Two electrons in F₂H₂¹⁸⁺, with neighbouring nuclei 0.4 bohr apart

Nuclei of charges 9, 1, 9 and 1 are fixed in order round a rhombus of side 0.4 bohr, starting at a 120° corner. In atomic units and in the continuum, an electron has h = −∇²/2 − Σ Zₖ/rₖ. Bound the lowest level E of H = h₁ + h₂ + 1/r₁₂.

Final and intermediate bounds are rounded outwards (lower ones down, upper ones up). Gaps come from the printed bounds.

1. The united atom. Sharing the kinetic energy and the repulsion as 9/20, 1/20, 9/20, 1/20 makes H an average of ions of charge 20. Their bare ground state has ⟨r₁₂⟩ = 7/64, so Bazley's projection gives E ≥ −400 + min(64/7, 150) = −2736/7 ≥ −390.9.

2. The two lowest levels e₁ and e₂ of h. With K = (κ² − ∇²)/2, each 1/rₖ is K/κ on e^(−κrₖ) and at most K/(2κ) on its K-orthogonal complement (Coulomb Sturmians). In K's inner product their normalized overlap is S = (1 + κd)e^(−κd) at distance d. So h's nth level is at least −κ²/2 if Σ Zₖ + λₙ ≤ 2κ, where λₙ is the nth largest eigenvalue of SₖₗZₗ.
At κ = 14.6, S is at most 0.0199 (d = 0.4) and 0.0005 (d = 0.4√3), and λ₁ is at most the largest row sum with the weights 1, 0.044, 1, 0.044:
nuclei 1 and 3: 9 + 9.088·0.0199 ≤ 9.181
nuclei 2 and 4: 1 + (18·0.0199 + 0.044·0.0005)/0.044 ≤ 9.142
As 20 + 9.181 ≤ 2·14.6, e₁ ≥ −14.6²/2 ≥ −106.6.
At κ = 14.5, S, rounded up by less than 0.001, is 0.021 and 0.001, and by interlacing λ₂ is at most the largest absolute row sum after subtracting 0.020 from every S:
nuclei 1 and 3: 9·0.98 + 11·0.001 = 8.831
nuclei 2 and 4: 0.98 + 18·0.001 + 0.02 = 1.018
As 20 + 8.831 ≤ 2·14.5, e₂ ≥ −105.2. Without repulsion, E ≥ −2·106.6 = −213.2.

3. Projecting on the unknown orbital. With Δ = e₂ − e₁, the dipole sum rule limits each coordinate's variance in h's ground state to 1/(2Δ), so ⟨r₁₂⟩ ≤ √(3/Δ) for two electrons in it. Bazley's bound 2e₁ + min(√(Δ/3), Δ) rises with both levels, so their lower bounds may stand in.
E ≥ −2·106.6 + min(√(1.4/3), 1.4) ≥ −212.6.

4. A trial state. Put both electrons in e^(−s) at nucleus 1, with s = 9r. Its kinetic energy is (1/2)·9², its self-repulsion is (5/8)·9, and its potential is 9·v(s), with v = 1/s − (1/s + 1)e^(−2s).
Charge 9 at the centre: v = 1.
Charge 11 at distance 0.4: s = 3.6 and v ≥ 0.27682.
So E ≤ 9² − 18·(9 + 11·0.27682) + (5/8)·9 ≤ −130.1.

Result: −212.6 ≤ E ≤ −130.1. Relative to the trial state's total binding, 130.1, the gaps are 200% (united atom), 63.9% (no repulsion) and 63.4% (sum rule). A Gaussian basis gives e₁ ≈ −72.9 and e₂ ≈ −61.6 (uncertified), with which step 3 would give −143.9.